A local energy with a node for a quartic-plus-sextic potential on the line

(a) A particle on the line has H = −d²/dx² + V with V = x⁶/2 − x⁴/4 (ħ²/2m = 1). E₀ < E₁ < … are its levels among even states. Bound the excited level E₁.
(b) As in (a), with V = x⁶/2 − x⁴/2.
(c) As in (a), with V = x⁶/2 − 2x⁴.

Bounds are rounded outwards (lower ones down, upper ones up). Gaps and percentages come from the rounded numbers as printed.

(a) By symmetry all formulas are written for x > 0.

Let ξ = P exp(−∫W dx) have one node in x > 0. States that vanish at ξ's node form a subspace of codimension one, on which Barta's argument works on each side, so E₁ ≥ inf U with U = Hξ/ξ = V + W′ − W² + (2WP′ − P″)/P. W is chosen to cancel the pole, and primes mean d/dx.

Take P = x² − 1/3 and W = 3x/2. Then
  2WP′ − P″ = 6x² − 2 = 6(x² − 1/3)
  V + W′ − W² = x⁶/2 − x⁴/4 − 9x²/4 + 3/2
  U = x⁶/2 − x⁴/4 − 9x²/4 + 15/2
  U − 26/5 = x⁶/2 − x⁴/4 − 9x²/4 + 23/10 = (1/2)x²(x² − 3/2)² + (5/4)(x² − 27/20)² + 7/320 ≥ 0
so E₁ ≥ 26/5 = 5.2.

Upper bound. The eigenvalues of H on any two-dimensional subspace, its Ritz values, lie above E₀ and E₁ in turn. Take φ = e^(−x²) and the orthogonal χ = (x² − 1/4)φ. Matrix elements are taken as (g, Hh) = ∫(g′h′ + Vgh). Averaging over the normalized φ², ⟨xⁿ⁺²⟩/⟨xⁿ⟩ = (n + 1)/4, so ⟨x²⟩ = 1/4, ⟨x⁴⟩ = 3/16, ⟨x⁶⟩ = 15/64, ⟨x⁸⟩ = 105/256 and ⟨x¹⁰⟩ = 945/1024. Then
  (φ, Hφ) = ⟨x⁶/2 − x⁴/4 + 4x²⟩ = 15/128 − 3/64 + 1 = 137/128
  (φ, Hχ) = ⟨x⁸/2 − 3x⁶/8 + 65x⁴/16 − 5x²⟩ = 105/512 − 45/512 + 195/256 − 5/4 = −95/256
  (χ, Hχ) = ⟨x¹⁰/2 − x⁸/2 + 133x⁶/32 − 641x⁴/64 + 25x²/4⟩ = 945/2048 − 105/512 + 1995/2048 − 1923/1024 + 25/16 = 937/1024
  ‖χ‖² = ⟨x⁴ − x²/2 + 1/16⟩ = 3/16 − 1/8 + 1/16 = 1/8
The Ritz values solve (E − 137/128)(E − 937/128) = 9025/8192, so E₀ ≤ 537/128 − √((25/8)² + 9025/8192) < 0.90 and E₁ ≤ 537/128 + √((25/8)² + 9025/8192) < 7.50.

So 5.20 ≤ E₁ ≤ 7.50, a gap of 37% of the spacing E₁ − E₀ (6.27). Numerically (uncertified) E₁ ≈ 7.139. On the same scale the lower bound misses it by 31%, and the upper by 5.8%.

(b) Take P = x² − 1/3 and W = 3x/2. Then
  2WP′ − P″ = 6x² − 2 = 6(x² − 1/3)
  V + W′ − W² = x⁶/2 − x⁴/2 − 9x²/4 + 3/2
  U = x⁶/2 − x⁴/2 − 9x²/4 + 15/2
  U − 37/8 = x⁶/2 − x⁴/2 − 9x²/4 + 23/8 = (1/2)x²(x² − 3/2)² + (x² − 27/16)² + 7/256 ≥ 0
so E₁ ≥ 37/8 > 4.62.

Upper bound. Take φ = e^(−x²) and the orthogonal χ = (x² − 1/4)φ. Averaging over the normalized φ², ⟨xⁿ⁺²⟩/⟨xⁿ⟩ = (n + 1)/4, so ⟨x²⟩ = 1/4, ⟨x⁴⟩ = 3/16, ⟨x⁶⟩ = 15/64, ⟨x⁸⟩ = 105/256 and ⟨x¹⁰⟩ = 945/1024. Then
  (φ, Hφ) = ⟨x⁶/2 − x⁴/2 + 4x²⟩ = 15/128 − 3/32 + 1 = 131/128
  (φ, Hχ) = ⟨x⁸/2 − 5x⁶/8 + 33x⁴/8 − 5x²⟩ = 105/512 − 75/512 + 99/128 − 5/4 = −107/256
  (χ, Hχ) = ⟨x¹⁰/2 − 3x⁸/4 + 137x⁶/32 − 321x⁴/32 + 25x²/4⟩ = 945/2048 − 315/1024 + 2055/2048 − 963/512 + 25/16 = 859/1024
  ‖χ‖² = ⟨x⁴ − x²/2 + 1/16⟩ = 3/16 − 1/8 + 1/16 = 1/8
The Ritz values solve (E − 131/128)(E − 859/128) = 11449/8192, so E₀ ≤ 495/128 − √((91/32)² + 11449/8192) < 0.79 and E₁ ≤ 495/128 + √((91/32)² + 11449/8192) < 6.95.

So 4.62 ≤ E₁ ≤ 6.95, a gap of 40% of the spacing E₁ − E₀ (5.84). Numerically (uncertified) E₁ ≈ 6.602. On the same scale the lower bound misses it by 34%, and the upper by 6.0%.

(c) Take P = x² − 7/6 and W = 18x³/49. Then
  2WP′ − P″ = 72x⁴/49 − 2 = (72x²/49 + 12/7)(x² − 7/6)
  V + W′ − W² = 1753x⁶/4802 − 2x⁴ + 54x²/49
  U = 1753x⁶/4802 − 2x⁴ + 18x²/7 + 12/7
  U − 6/5 = 1753x⁶/4802 − 2x⁴ + 18x²/7 + 18/35 = (1753/4802)x²(x² − 14/5)² + (76/1715)(x² − 623/190)² + 629/16625 ≥ 0
so E₁ ≥ 6/5 = 1.2.

Take P = x² − 6/5 and W = 2x³/5 − 19x/300. Then
  2WP′ − P″ = 8x⁴/5 − 19x²/75 − 2 = (8x²/5 + 5/3)(x² − 6/5)
  V + W′ − W² = 17x⁶/50 − 731x⁴/375 + 107639x²/90000 − 19/300
  U = 17x⁶/50 − 731x⁴/375 + 251639x²/90000 + 481/300
  U − 8/5 = (17/50)x²(x² − 43/15)² + 7x²/3600 + 1/300 ≥ 0
so E₁ ≥ 8/5 = 1.6.

Upper bound. Take φ = e^(−3x²/4) and the orthogonal χ = (x² − 1/3)φ. Averaging over the normalized φ², ⟨xⁿ⁺²⟩/⟨xⁿ⟩ = (n + 1)/3, so ⟨x²⟩ = 1/3, ⟨x⁴⟩ = 1/3, ⟨x⁶⟩ = 5/9, ⟨x⁸⟩ = 35/27 and ⟨x¹⁰⟩ = 35/9. Then
  (φ, Hφ) = ⟨x⁶/2 − 2x⁴ + 9x²/4⟩ = 5/18 − 2/3 + 3/4 = 13/36
  (φ, Hχ) = ⟨x⁸/2 − 13x⁶/6 + 35x⁴/12 − 15x²/4⟩ = 35/54 − 65/54 + 35/36 − 5/4 = −5/6
  (χ, Hχ) = ⟨x¹⁰/2 − 7x⁸/3 + 131x⁶/36 − 139x⁴/18 + 25x²/4⟩ = 35/18 − 245/81 + 655/324 − 139/54 + 25/12 = 73/162
  ‖χ‖² = ⟨x⁴ − 2x²/3 + 1/9⟩ = 1/3 − 2/9 + 1/9 = 2/9
The Ritz values solve (E − 13/36)(E − 73/36) = 25/8, so E₀ ≤ 43/36 − √((5/6)² + 25/8) = 43/36 − 5√22/12 < −0.75 and E₁ ≤ 43/36 + √((5/6)² + 25/8) = 43/36 + 5√22/12 < 3.15.

So 1.60 ≤ E₁ ≤ 3.15, a gap of 46% of the spacing E₁ − E₀ (3.39). Numerically (uncertified) E₁ ≈ 2.171. On the same scale the lower bounds 1.20 and 1.60 miss it by 29% and 17%, and the upper by 29%.